Weighted clusters for the spin-1 XXZ model on the Lieb lattice, Δ = 0.5

Spins 1 sit on the infinite Lieb lattice (a square lattice with an extra site on every bond). Its 2D cell has three sites (A, B1, B2), and B1(0,1) is B1 shifted by (0,1) cells. Each cell's four bonds are equivalent, with J = 1: A–B1, A–B1(0,1), A–B2, A–B2(1,0).
H = Σ J (SˣᵢSˣⱼ + SʸᵢSʸⱼ + Δ SᶻᵢSᶻⱼ) counts each bond once, with Δ = 0.5 and ħ = 1. Bound the ground-state energy per site, e.

Bounds are rounded outwards (lower ones down, upper ones up), and the levels in the term-by-term sum down. Unless stated otherwise, gaps and percentages come from the printed numbers.

Let t be the mean of ⟨SˣSˣ + SʸSʸ⟩ over the bonds and z that of ⟨SᶻSᶻ⟩ over the bonds. Then e = (4/3)t + (2/3)z. One bond splits by its total Sᶻ, with levels −0.25 ± √2.0625, −0.5, −1, 1, 0.5. Term by term, e ≥ −(4/3) × 1.6862 > −2.2483.

Any state bounds e from above. These repeat a unit along the given cell vectors, perhaps with commuting or disjoint gates on top, so that interval arithmetic can evaluate them on the infinite lattice.
optimized unit | repeated by | e ≤
three unentangled spins | (1,0) (0,1) | −1.3333
three spins with 4 commuting gates exp(−iθSᶻSᶻ), one a bond, in local axes | (1,0) (0,1) | −1.4760
one 10-site and one 8-site cluster | (2,0) (1,−3) | −1.4443
one 10-site and two 7-site clusters joined by seven 3-site gates | (3,−2) (1,2) | −1.4919

For Anderson's cluster bound, spread one cell's total couplings, 4 for t and 2 for z, over the matching terms in a cluster, to make an operator W. Averaged over its symmetry copies, ⟨W⟩ = 3e in the ground state, so e ≥ λ/3 for its lowest eigenvalue λ. The weights can be tuned, and other terms added with weights that cancel over equivalent places, since neither changes that average. These are five of 22 clusters tried with tuned weights, each the best trade-off of bound and simplicity in its size range, except IV, picked as a weaker contrast:
I, A with three of its four neighbours: A, B1, B2, B2(1,0)
II, A with its four neighbours: A, B1, B2, B1(0,1), B2(1,0)
III, A with its four neighbours and two further sites: A, B1, B1(0,1), B2, B2(1,0), A(1,0), A(−1,0)
IV, B1 with its two neighbours and four further sites: B1, A, A(0,−1), B1(0,1), B1(0,−1), A(0,1), A(0,−2)
V, B1 with its two neighbours and six further sites: B1, A, A(0,−1), B1(0,1), B1(0,−1), B2, B2(1,0), B2(0,−1), B2(1,−1)

The table has certified lower bounds on e, with the number of free weights in brackets. The gap is from a row's best bound to the best trial state's energy, relative to that energy's magnitude, 1.4919.
cluster | sites | bonds | equal weights | tuned weights | added one- and two-site terms | added three-site terms | gap | seconds
I | 4 | 3 | −1.6548 | −1.6548 (2) | −1.6548 (4) | −1.6548 (6) | 11% | 0.3
II | 5 | 4 | −1.5764 | none free | none free | none free | 5.7% | 0.2
III | 7 | 6 | −1.6309 | −1.5521 (4) | −1.5493 (11) | −1.5493 (25) | 3.8% | 3
IV | 7 | 6 | −1.6964 | −1.6623 (4) | −1.6619 (14) | −1.6618 (46) | 11% | 4
V | 9 | 8 | −1.5491 | −1.5349 (4) | −1.5262 (14) | not run | 2.3% | 8
On V, tuned weights close 25% of the gap from −1.5491 and added one- and two-site terms 15%. The 5 sites of II beat the 7 of IV by 0.0854.

Number the sites of V from 1 to 9. Each row's terms share its weight evenly.
for | terms | equal weight | mean in a ground state of that W | tuned weight
t | 1–2, 1–3 | 1 | −1.029 | 2.2
t | 2–4, 3–5 | 1 | −1.112 | 0.6
t | 2–6, 2–7, 3–8, 3–9 | 2 | −1.112 | 1.2
z | 1–2, 1–3 | 0.5 | −0.124 | −0.1
z | 2–4, 3–5 | 0.5 | −0.148 | 0.7
z | 2–6, 2–7, 3–8, 3–9 | 1 | −0.148 | 1.4
Equal weights let t be −1.112 on 2–6 but −1.029 on the equivalent 1–2. Tuning gives these two terms the weights 0.30 and 1.1, and both means become −1.077 in a mixture of the tuned W's lowest states. For total Sᶻ = 0, 1, 2, 3, 4, W's lowest levels are −4.6047, −4.5930, −4.5560, −4.4869, −4.3671, and no other sector goes below the least of them. With these rounded weights, interval Cholesky factorization proves W ≥ −4.6047, so e ≥ −1.5349.

That optimum still tells apart operators that the lattice makes equivalent. Added terms equalize the sets (a), (b) and (c) in turn, each the best of up to four tried, using three of the ten further free weights.
set | added terms | mean just before its turn | weight
(a) | SˣSˣ + SʸSʸ on 1–6, 1–7, 1–8, 1–9 | 0.997 | −0.5
(a) | SˣSˣ + SʸSʸ on 4–6, 4–7, 5–8, 5–9 | 1.027 | 0.5
(b) | Sᶻ₁Sᶻ₆, Sᶻ₁Sᶻ₇, Sᶻ₁Sᶻ₈, Sᶻ₁Sᶻ₉ | −0.034 | −0.4
(b) | Sᶻ₄Sᶻ₆, Sᶻ₄Sᶻ₇, Sᶻ₅Sᶻ₈, Sᶻ₅Sᶻ₉ | −0.008 | 0.4
(c) | SˣSˣ + SʸSʸ on 1–4, 1–5 | 0.993 | −0.1
(c) | SˣSˣ + SʸSʸ on 6–7, 8–9 | 1.030 | 0.1
The six earlier weights are now 2.1, 0.6, 1.3, 0.2, 0.7, 1.1. With this rounding, W ≥ −4.5896, so e ≥ −1.5299, a gain of 0.005. With unrounded weights, the three steps bring 23%, 62% and 15% of the gain. The table's −1.5262 comes from a separate certificate, with all 14 free weights tuned to seven decimals.

The best lower bound is the table's entry for V with added one- and two-site terms, whose certificate isn't printed. So −1.5262 ≤ e ≤ −1.4919, which is 0.1586 to 0.1929 below the unentangled state's −1.3333. Quantum Monte Carlo on 972 sites at temperature 1/20 gives an uncertified −1.4973 ± 0.0004, 84% of the way from the lower bound to the upper.
uncertified mean | optimum of cluster V | best trial state | difference × coefficient in e
t | −1.0754 | −1.0458 | 0.0395
z | −0.1384 | −0.1462 | −0.0052
The last column adds up to 0.0343, which is cluster V's gap.

Retuning cluster III, without added terms, at other values of Δ gives these bounds, beside its uncertified means:
Δ | e ≥ | t | z
−0.1 | −1.4481 | −1.10 | −0.12
0.1 | −1.4801 | −1.10 | −0.12
0.3 | −1.5147 | −1.10 | −0.13
0.7 | −1.5927 | −1.08 | −0.16
0.9 | −1.6381 | −1.06 | −0.19
1.3 | −1.9624 | −0.39 | −0.83
Used as a trial state at another Δ, the original ground state has energy e + ((4/3)z)(Δ − 0.5), which can't be below that row's bound. Since e ≤ −1.4919, Δ = 0.9 gives z ≥ (−1.6381 + 1.4919)/(8/15) ≥ −0.275 and Δ = −0.1 gives z ≤ (−1.4481 + 1.4919)/(−0.8) ≤ −0.054.